Ising model on the Shastry–Sutherland lattice, with J₁, J₂, J₃, J₄, J₅ and h

The infinite Shastry–Sutherland lattice has sites (1,−2), (−2,−1), (2,1), (−1,2), repeated with periods (6,0) and (0,6), with metric R² = x² + y². Each site has a spin σ = ±1, and H = Σ J σᵢσⱼ − Σ h σᵢ, counting each pair once, with couplings labelled by symmetry class.

class | R² | example | pairs per site
1 | 8 | (4,−1) to (2,1) | 1/2
2 | 10 | (2,1) to (−1,2) | 2
3 | 20 | (−2,−1) to (2,1) | 1
4 | 32 | (1,−2) to (5,2) | 1/2
5 | 34 | (1,−2) to (−4,1) | 2

Bound the ground-state energy per site, E₀, for (J₁, J₂, J₃, J₄, J₅, h) = (6, 3, −1, 1, −3, 7), (−10, 4, 5, −6, 5, 36), (5, 1, 3, −1, −1, 11), (20, −8, 12, −14, 17, 38) and (10, −10, 6, −3, 9, 15).

With spatial averages M = ⟨σ⟩ and C = ⟨σᵢσⱼ⟩, the energy per site is E = (1/2)J₁C₁ + 2J₂C₂ + J₃C₃ + (1/2)J₄C₄ + 2J₅C₅ − hM. An inequality that holds in every state of a small cluster can be averaged over all the cluster's symmetry images. That makes it a linear constraint on these moments in any configuration, periodic or not. Below, a, b, c, … are the values on a cluster's sites, in order, and brackets give the classes of their pairs. Each step adds a constraint that the last optimum violates, and minimizes E again. The steps were picked from a wider search, with the final certificate known.

For (6, 3, −1, 1, −3, 7), E = −7M + 3C₁ + 6C₂ − C₃ + (1/2)C₄ − 6C₅. Term by term, E ≥ −47/2 at the moments (M, C₁, C₂, C₃, C₄, C₅) = (1, −1, −1, 1, −1, 1).
On the pair a (2,1), b (−1,2) [in class 2], L₁ = ⟨(1−a)(1−b)⟩ = 1 − 2M + C₂ ≥ 0. It was −2 at the last optimum; now linear programming gives E ≥ −33/2 at (0, −1, −1, 1, −1, 1).
On the triangle a (4,−1), b (−1,2), c (1,4) [bc in class 1; ab, ac in 5], ⟨(b+c−a)²⟩ = 3 + 2C₁ − 4C₅ ≥ 1, as the sum is odd, so L₂ = 1 + C₁ − 2C₅ ≥ 0. It was −2; now E ≥ −21/2 at (0, −1, −1, 1, −1, 0).
On (−2,−1), (2,1), (1,4) [bc in 2; ab in 3; ac in 5], (b+c−a)² ≥ 1 gives L₃ = 1 + C₂ − C₃ − C₅ ≥ 0. It was −1; now E ≥ −19/2 at (0, −1, −1, 0, −1, 0).
On (1,−2), (2,1), (5,2) [ab, bc in 2; ac in 4], (a+b+c)² ≥ 1 gives L₄ = 1 + 2C₂ + C₄ ≥ 0. It was −2; now E ≥ −17/2 at (0, −1, −1, 0, 1, 0).
On (2,1), (−1,2), (1,4) [bc in 1; ab, ac in 2], (a+b+c)² ≥ 1 gives L₅ = 1 + C₁ + 2C₂ ≥ 0. It was −2; now E ≥ −8 at (1/2, −1, 0, 1, −1, 0).
On (4,−1), (2,1) [in class 1], L₆ = ⟨(1−a)(1−b)⟩ = 1 − 2M + C₁ ≥ 0. It was −1; now E ≥ −47/6 at (1/3, −1/3, −1/3, 1/3, −1/3, 1/3).
On the rhombus a (1,−2), b (4,−1), c (2,1), d (5,2) [bc in 1; ab, ac, bd, cd in 2; ad in 4], ⟨(a+b+c+d−1)²⟩ = 5 − 8M + 2C₁ + 8C₂ + 2C₄ ≥ 1, so L₇ = 2 − 4M + C₁ + 4C₂ + C₄ ≥ 0. It was −4/3; now E ≥ −15/2 at (0, 1, −1, −1, 1, 1).
On a (4,−1), b (2,1), c (−1,2), d (1,4) [ab, cd in 1; bc, bd in 2; ac, ad in 5], ⟨(b+c+d−a−1)²⟩ = 5 − 4M + 4C₂ − 4C₅ ≥ 1, so L₈ = 1 − M + C₂ − C₅ ≥ 0. It was −1; now E ≥ −43/6 at (1/3, −1/3, −1/3, 1/3, 1, 1/3).
The certificate is E + 43/6 = 2L₁ + (7/3)L₂ + L₃ + (2/3)L₇ + (1/3)L₈ + (1/6)(1 − C₄), in which no term is negative. From above, a search of periodic cells suggests σ = −1 only where y ≡ 1, 5 mod 9 (12-site cell). Per cell 4 of 6, 16 of 24, 4 of 12, 0 of 6 and 8 of 24 pairs are antiparallel, which matches the optimum, so E₀ = −43/6.
Relative to the ordering energy (a uniformly random configuration’s energy minus this one’s), 43/6, the gap went 228%, 130%, 47%, 33%, 19%, 12%, 9.3%, 4.7%, 0, and dropping one constraint reopens it to 33% (L₂), 9.3% (L₃), 9.3% (L₇) or 4.7% (L₈). Dropping just L₁ costs nothing. For general couplings the multipliers are h − 2J₂ − J₃ on L₁, (2J₁ − 4J₂ − J₃ − 2J₅ + h)/6 on L₂, −J₃ on L₃, (J₁ + 4J₂ + J₃ + 2J₅ − h)/6 on L₇, (4J₂ + 4J₃ − 2J₁ − 4J₅ − h)/3 on L₈ and (J₁ + 4J₂ + J₃ − 3J₄ + 2J₅ − h)/6 on (1 − C₄). Varying h alone, the proof holds for 5 ≤ h ≤ 8. Above 8 the structure is beaten by σ = −1 only at (−1,−4), (7,−2), (2,1), (4,5), with periods (12,0), (0,12) (16-site cell), with moments (1/2, 0, 0, 1/2, 0, 1/2).

For (−10, 4, 5, −6, 5, 36), E = −36M − 5C₁ + 8C₂ + 5C₃ − 3C₄ + 10C₅. With L₁ to L₈, E ≥ −51 at (1, 1, 1, −1, 1, −1).
On (1,−2), (−4,1) [in class 5], L₉ = ⟨(1−a)(1−b)⟩ = 1 − 2M + C₅ ≥ 0. It was −2; now E ≥ −31 at (1, 1, 1, −1, 1, 1).
On (−2,−1), (2,1) [in class 3], L₁₀ = ⟨(1−a)(1−b)⟩ = 1 − 2M + C₃ ≥ 0. It was −2, but (0, 1, −1, −1, 1, −1) still reaches −31.
On the sites of L₃, (a+b+c)² ≥ 1 gives L₁₁ = 1 + C₂ + C₃ + C₅ ≥ 0. It was −2; now E ≥ −83/3 at (1/3, 1, −1/3, −1/3, 1, −1/3).
On the square a (1,−2), b (−2,−1), c (2,1), d (−1,2) [ab, ac, bd, cd in 2; ad, bc in 3], ⟨(a+b+c+d−1)²⟩ = 5 − 8M + 8C₂ + 4C₃ ≥ 1, so L₁₂ = 1 − 2M + 2C₂ + C₃ ≥ 0. It was −2/3; now E ≥ −26 at (1/2, 1, 0, 0, 1, 0).
The certificate is E + 26 = 3L₁ + 10L₉ + (5/2)L₁₀ + (5/2)L₁₂ + 5(1 − C₁) + 3(1 − C₄). Take σ = −1 only where x + y ≡ 1, 5 mod 12 (8-site cell). Per cell 0 of 4, 8 of 16, 4 of 8, 0 of 4 and 8 of 16 pairs are antiparallel, which matches the optimum, so E₀ = −26.
Relative to the ordering energy, 26, the gap went 96%, 19%, 19%, 6.4%, 0, and dropping one constraint reopens it to 3.8% (L₁), 58% (L₉), 19% (L₁₀) or 6.4% (L₁₂). As C₃ = −L₁ + (1/2)L₁₀ + (1/2)L₁₂, any configuration within ε of E₀ has −(1/3)ε ≤ C₃ ≤ (1/5)ε.

For (5, 1, 3, −1, −1, 11), E = −11M + (5/2)C₁ + 2C₂ + 3C₃ − (1/2)C₄ − 2C₅. With L₁ to L₁₂, E ≥ −7 at (1/2, 0, 0, 0, 1, 1/2).
On a (2,−5), b (1,−2), c (4,−1), d (2,1), e (−1,2), f (5,2) [cd in 1; ab, bc, bd, cf, de, df in 2; ac, be in 3; bf in 4; ce in 5; ad, ef in a further class 6, with R² = 36; ae, af in a further class 7, with R² = 58], ⟨(a+2b+c+d+e−f−2)²⟩ = 13 − 20M + 2C₁ + 10C₂ + 6C₃ − 4C₄ + 2C₅ ≥ 1, so L₁₃ = 6 − 10M + C₁ + 5C₂ + 3C₃ − 2C₄ + C₅ ≥ 0. It was −1/2; now E ≥ −62/9 at (5/9, 1/9, 1/9, 1/9, 1, 5/9).
The certificate is E + 62/9 = (8/9)L₁ + (10/9)L₂ + (7/6)L₆ + (7/3)L₁₀ + (2/9)L₁₃ + (1/18)(1 − C₄). Take σ = −1 only at (4,−7), (−1,−4), (7,−2), (2,1), (−7,2), (−2,5), (8,7), (−5,10), with periods (18,0), (0,18) (36-site cell). Per cell 8 of 18, 32 of 72, 16 of 36, 0 of 18 and 16 of 72 pairs are antiparallel, which matches the optimum, so E₀ = −62/9.
Relative to the ordering energy, 62/9, the gap went 1.6%, 0, and dropping one constraint reopens it to 16% (L₂), 14% (L₆), 67% (L₁₀) or 1.6% (L₁₃). Dropping just L₁ costs nothing. The simpler choice of σ = −1 only where y ≡ 1, 8 mod 12 (8-site cell) has moments (1/2, 0, 0, 0, 0, 1/2), so the certificate's nonzero terms are L₁₃ = 3/2 and 1 − C₄ = 1, and it lies (2/9)·(3/2) + (1/18)·1 = 7/18 above the lower bound.

For (20, −8, 12, −14, 17, 38), E = −38M + 10C₁ − 16C₂ + 12C₃ − 7C₄ + 34C₅. With L₁ to L₁₃, E ≥ −79 at (0, −1, 1, −1, 1, −1).
On (1,−2), (2,1), (−1,2) [ab, bc in 2; ac in 3], (a−b+c)² ≥ 1 gives L₁₄ = 1 − 2C₂ + C₃ ≥ 0. It was −2; now E ≥ −181/3 at (0, −1, 1/3, −1/3, 1, −1).
On the sites of L₂, (a+b+c)² ≥ 1 gives L₁₅ = 1 + C₁ + 2C₅ ≥ 0. It was −2; now E ≥ −131/3 at (1/3, −1/3, 1/3, −1/3, 1, −1/3).
On a (−1,−4), b (1,−2), c (4,−1), d (2,1), e (−1,2), f (5,2), g (1,4), add these lines, whose means follow the arrows:
  −(a + c + e + g) → −4M
  eg → C₁
  −dg → −C₂
  be → C₃
  −bf → −C₄
  ac + ad + ce + cg → 4C₅
  ae − ef → 0, in class 6
Over 2⁷ states the least sum is −4, so L₁₆ = 4 − 4M + C₁ − C₂ + C₃ − C₄ + 4C₅ ≥ 0. It was −2/3; now E ≥ −39 at (1/3, −1/3, 1/3, −1/3, 1/3, −1/3).
On a (−1,−4), b (5,−4), c (1,−2), d (−2,−1), e (−4,1), f (2,1), g (5,2), k (1,4), add:
  −(a + b + d + f) − 2(c + e + k) → −10M
  ac + de → 2C₁
  cd + cf − (fg + fk) → 0, in class 2
  bc + gk → 2C₃
  −cg → −C₄
  2(ce + ek) + ae + af + bf + dk → 8C₅
  ck − bg → 0, in class 6
Over 2⁸ states the least sum is −7, so L₁₇ = 7 − 10M + 2C₁ + 2C₃ − C₄ + 8C₅ ≥ 0. It was −2/3; now E ≥ −349/9 at (1/3, −1/3, 5/9, 1/9, 5/9, −1/3).
On a (−1,−4), b (4,−1), c (−4,1), d (2,1), e (−1,2), f (5,2), g (1,4), k (−2,5), l (4,5), add:
  −(a + b + c + e + g + l) → −6M
  bd + eg → 2C₁
  −(bf + ce + df + dg + ek + fl) → −6C₂
  ck + dl + fg → 3C₃
  −dk → −C₄
  ab + ac + ad + be + el → 5C₅
  bl − kl → 0, in class 6
Over 2⁹ states the least sum is −7, so L₁₈ = 7 − 6M + 2C₁ − 6C₂ + 3C₃ − C₄ + 5C₅ ≥ 0. It was −8/9; now E ≥ −37 at (5/13, −3/13, 5/13, 1/13, 1, −3/13).
The certificate is E + 37 = 4L₁₆ + L₁₇ + 2L₁₈. Take σ = −1 only where x − y ≡ 0, 4, 5 mod 9 (12-site cell). Per cell 2 of 6, 8 of 24, 8 of 12, 0 of 6 and 16 of 24 pairs are antiparallel, and the moments are (1/3, 1/3, 1/3, −1/3, 1, −1/3), so E₀ = −37.
Relative to the ordering energy, 37, the gap went 114%, 63%, 18%, 5.4%, 4.8%, 0, and dropping one constraint reopens it to 5.4% (L₁₆), 2.2% (L₁₇) or 4.8% (L₁₈). The simpler choice of σ = −1 only where y ≡ 1, 2, 10, 11 mod 12 (8-site cell) has moments (0, 0, 1/2, 0, 0, −1/2), so the certificate's nonzero terms are L₁₆ = 3/2, L₁₇ = 3 and L₁₈ = 3/2, and it lies 4·(3/2) + 3 + 2·(3/2) = 12 above the lower bound.

For (10, −10, 6, −3, 9, 15), E = −15M + 5C₁ − 20C₂ + 6C₃ − (3/2)C₄ + 18C₅. With L₁ to L₁₈, E ≥ −57/2 at (0, 1, 1, 1, 1, −1).
On (4,−1), (2,1), (−1,2) [ab in 1; bc in 2; ac in 5], (a−b+c)² ≥ 1 gives L₁₉ = 1 − C₁ − C₂ + C₅ ≥ 0. It was −2; now E ≥ −157/6 at (1/3, −1/3, 1, 1, −1/3, −1/3).
On the sites of L₅, (b+c−a)² ≥ 1 gives L₂₀ = 1 + C₁ − 2C₂ ≥ 0. It was −4/3; now E ≥ −91/4 at (1/4, 0, 1/2, 0, 0, −1/2).
On the sites of L₈, ⟨(a−b+c+d−1)²⟩ = 5 − 4M − 4C₂ + 4C₅ ≥ 1, so L₂₁ = 1 − M − C₂ + C₅ ≥ 0. It was −1/4; now E ≥ −465/22 at (1/11, −1/11, 5/11, −1/11, 1, −5/11).
On a (1,−2), b (−2,−1), c (4,−1), d (−4,1), e (2,1), f (−1,2), g (5,2), k (1,4), l (−2,5), add:
  e − (b + c + d) − 2k → −4M
  2(bd + fk) → 4C₁
  −(cg + fl + kl) − 2df − 3(ab + ae + bf + ef + ek) → −20C₂
  3af + 2be + dl + gk → 7C₃
  −ag → −C₄
  cf + ck + dk − ad → 2C₅
  ak − fg → 0, in class 6
  bg − gl → 0, in class 7
Over 2⁹ states the least sum is −12, so L₂₂ = 12 − 4M + 4C₁ − 20C₂ + 7C₃ − C₄ + 2C₅ ≥ 0. It was −4/11; now E ≥ −211/10 at (3/35, −1/35, 3/7, −1/7, 1, −17/35).
On a (−1,−4), b (5,−4), c (1,−2), d (−2,−1), e (4,−1), f (−4,1), g (2,1), k (−1,2), l (5,2), m (1,4), add:
  −5(a + e + f + m) → −20M
  3eg + ac + df + km → 6C₁
  −(ad + cd + cg + dk + fk + gk) − 2(be + gl) − 3(ce + gm) → −16C₂
  2(bc + lm) + ck + dg → 6C₃
  −2cl → −2C₄
  7ae + 5(af + fm) + 4(ag + cf) + 3em + 2(dm + ek) → 32C₅
  ak + cm + de + fg − 2(ab + bl) → 0, in class 6
Over 2¹⁰ states the least sum is −26, so L₂₃ = 13 − 10M + 3C₁ − 8C₂ + 3C₃ − C₄ + 16C₅ ≥ 0. It was −4/7; now E ≥ −125/6 at (1/3, −1/3, 1/3, −1/3, −1/3, −1/3).
The certificate is E + 125/6 = (1/30)L₁₄ + (4/5)L₁₅ + (2/3)L₁₈ + (73/15)L₂₁ + (11/30)L₂₂ + (7/15)L₂₃. Take σ = −1 only where y ≡ 1, 2 mod 9 (12-site cell). Per cell 4 of 6, 8 of 24, 8 of 12, 4 of 6 and 16 of 24 pairs are antiparallel, which matches the optimum, so E₀ = −125/6.
Relative to the ordering energy, 125/6, the gap went 37%, 26%, 9.2%, 1.5%, 1.3%, 0, and dropping one constraint reopens it to 0.39% (L₁₈), 3.5% (L₂₁), 0.35% (L₂₂) or 1.3% (L₂₃). Dropping just L₁₄ or L₁₅ costs nothing. As M = 1/3 − (14/15)L₁₄ − (9/10)L₁₅ − (2/3)L₁₈ − (34/15)L₂₁ + (7/30)L₂₂ + (13/30)L₂₃, any configuration within ε of E₀ has 1/3 − 28ε ≤ M ≤ 1/3 + (13/14)ε.

The searches whose results were kept took 2 s.